An angle-dependent inverse-square term in three dimensions

(a) In polar coordinates in three dimensions, let K = −∇² + 4r² + V(θ)/r² with V = 1 − cos θ + 2 cos³θ (ħ²/2m = 1). Decide whether K is bounded below, and if so enclose its lowest energy E₀.
(b) As in (a), with V = 1 − cos θ + 4 cos³θ.
(c) As in (a), with V = 2 − cos θ + 6 cos³θ.

Bounds are rounded outwards (lower ones down, upper ones up). Gaps and percentages come from the rounded numbers as printed.

(a) Let Λ be the lowest level of the angular operator H = L² + V. The radial problem has Λ/r², so by Hardy's inequality K is bounded below if Λ > −1/4, and not if Λ < −1/4. The ground state of H has no node, so work among functions of θ alone. The angular Laplacian is Δψ = ψ″ + ψ′ cot θ, with weight sin θ. With c = cos θ ∈ [−1, 1], V = 2c³ − c + 1.

For real W(θ), integrating ‖ψ′ + Wψ‖² by parts gives H = A†A + U, with A = d/dθ + W and U = V + div W − W², where div W = W′ + W cot θ. As A†A ≥ 0, Λ ≥ inf U, and a number lies under U if the difference can be written with no negative term. With W = (bc² + ac) sin θ, U = b²c⁶ + 2abc⁵ + (a² − b²)c⁴ + (−2ab + 4b + 2)c³ + (3a − a²)c² − (2b + 1)c + 1 − a, and inf U is largest near a = 0.0232 and b = −0.496. For W = (c/40 − c²/2) sin θ,
  div W = −2c³ + 3c²/40 + c − 1/40 and W² = −c⁶/4 + c⁵/40 + 399c⁴/1600 − c³/40 + c²/1600
  U = c⁶/4 − c⁵/40 − 399c⁴/1600 + c³/40 + 119c²/1600 + 39/40
  U − 39/40 = c²(c + 7/10)²[(1/4)(c − 3/4)² + 113/11200] + (27/11200)c²(c − 7/15)² ≥ 0
so Λ ≥ 39/40 = 0.975.

Take ψ = 1 − c/6, so that ψ′ = (1/6) sin θ. Averaging over the normalized measure, ⟨cⁿ⁺²⟩/⟨cⁿ⟩ = (n + 1)/(n + 3) and odd moments vanish, so ⟨c²⟩ = 1/3 and ⟨c⁴⟩ = 1/5. Then
  norm = ⟨c²/36 − c/3 + 1⟩ = 1/108 + 1 = 109/108
  kinetic = ⟨−c²/36 + 1/36⟩ = −1/108 + 1/36 = 1/54
  potential = ⟨c⁵/18 − 2c⁴/3 + 71c³/36 + 13c²/36 − 4c/3 + 1⟩ = −2/15 + 13/108 + 1 = 533/540
and Λ ≤ (1/54 + 533/540)/(109/108) = 543/545 < 0.997.

So K is bounded below. Its Friedrichs extension has E₀ = 4(1 + √(Λ + 1/4)), which increases with Λ: E₀ ≥ 4(1 + √(49/40)) = 4 + 7√10/5 > 8.427 and E₀ ≤ 4(1 + √(2717/2180)) < 8.466.

So 8.427 ≤ E₀ ≤ 8.466, a gap of 0.46% of E₀ itself. Numerically (uncertified) E₀ ≈ 8.4463. On the same scale the lower bound misses it by 0.23%, and the upper by 0.23%.

(b) With c = cos θ ∈ [−1, 1], V = 4c³ − c + 1.

With W = (bc² + a) sin θ, U = b²c⁶ + (2ab − b²)c⁴ + (4b + 4)c³ + (a² − 2ab)c² + (2a − 2b − 1)c + 1 − a², and inf U is largest near a = −0.498 and b = −0.866. For W = (−4c²/5 − 1/2) sin θ,
  div W = 3c/5 − 16c³/5 and W² = −16c⁶/25 − 4c⁴/25 + 11c²/20 + 1/4
  U = 16c⁶/25 + 4c⁴/25 + 4c³/5 − 11c²/20 − 2c/5 + 3/4
  U − 13/25 = (c + 7/8)²[(c − 1/2)²[(16/25)(c − 3/8)² + 367/1050] + (289/525)(c − 157/272)²] + (43c/25600 + 447/81920) ≥ 0
so Λ ≥ 13/25 = 0.52.

Take ψ = 1 − c/2, so that ψ′ = (1/2) sin θ. Averaging over the normalized measure, ⟨cⁿ⁺²⟩/⟨cⁿ⟩ = (n + 1)/(n + 3) and odd moments vanish, so ⟨c²⟩ = 1/3 and ⟨c⁴⟩ = 1/5. Then
  norm = ⟨c²/4 − c + 1⟩ = 1/12 + 1 = 13/12
  kinetic = ⟨−c²/4 + 1/4⟩ = −1/12 + 1/4 = 1/6
  potential = ⟨c⁵ − 4c⁴ + 15c³/4 + 5c²/4 − 2c + 1⟩ = −4/5 + 5/12 + 1 = 37/60
and Λ ≤ (1/6 + 37/60)/(13/12) = 47/65 < 0.73.

So K is bounded below. Its Friedrichs extension has E₀ = 4(1 + √(Λ + 1/4)), which increases with Λ: E₀ ≥ 4(1 + √(77/100)) = 4 + 2√77/5 > 7.50 and E₀ ≤ 4(1 + √(253/260)) = 4 + 2√16445/65 < 7.95.

So 7.50 ≤ E₀ ≤ 7.95, a gap of 5.8% of E₀ itself. Numerically (uncertified) E₀ ≈ 7.789. On the same scale the lower bound misses it by 3.7%, and the upper by 2.1%.

(c) With c = cos θ ∈ [−1, 1], V = 6c³ − c + 2.

With W = (kc² + bc + a) sin θ, U = k²c⁶ + 2bkc⁵ + (2ak + b² − k²)c⁴ + (2ab − 2bk + 4k + 6)c³ + (a² − 2ak − b² + 3b)c² + (−2ab + 2a − 2k − 1)c − a² − b + 2, and inf U is largest near a = −0.846, b = 0.415 and k = −0.732. For W = (−5c²/8 + 5c/8 − 3/4) sin θ,
  div W = −5c³/2 + 15c²/8 − c/4 − 5/8 and W² = −25c⁶/64 + 25c⁵/32 − 15c⁴/16 + 5c³/32 + 49c²/64 − 15c/16 + 9/16
  U = 25c⁶/64 − 25c⁵/32 + 15c⁴/16 + 107c³/32 + 71c²/64 − 5c/16 + 13/16
  U − 39/50 = (c − 1/10)²[(c + 4/5)²[(25/64)(c − 17/10)² + 197/128] + (29c/320 + 2453/25600)] + (1673c/128000 + 7407/512000) ≥ 0
so Λ ≥ 39/50 = 0.78.

Take ψ = 1 − 3c/2 + c², so that ψ′ = (3/2 − 2c) sin θ. Averaging over the normalized measure, ⟨cⁿ⁺²⟩/⟨cⁿ⟩ = (n + 1)/(n + 3) and odd moments vanish, so ⟨c²⟩ = 1/3, ⟨c⁴⟩ = 1/5 and ⟨c⁶⟩ = 1/7. Then
  norm = ⟨c⁴ − 3c³ + 17c²/4 − 3c + 1⟩ = 1/5 + 17/12 + 1 = 157/60
  kinetic = ⟨−4c⁴ + 6c³ + 7c²/4 − 6c + 9/4⟩ = −4/5 + 7/12 + 9/4 = 61/30
  potential = ⟨6c⁷ − 18c⁶ + 49c⁵/2 − 13c⁴ − 17c³/4 + 23c²/2 − 7c + 2⟩ = −18/7 − 13/5 + 23/6 + 2 = 139/210
and Λ ≤ (61/30 + 139/210)/(157/60) = 1132/1099 < 1.04.

So K is bounded below. Its Friedrichs extension has E₀ = 4(1 + √(Λ + 1/4)), which increases with Λ: E₀ ≥ 4(1 + √(103/100)) = 4 + 2√103/5 > 8.05 and E₀ ≤ 4(1 + √(5627/4396)) < 8.53.

So 8.05 ≤ E₀ ≤ 8.53, a gap of 5.8% of E₀ itself. Numerically (uncertified) E₀ ≈ 8.330. On the same scale the lower bound misses it by 3.4%, and the upper by 2.4%.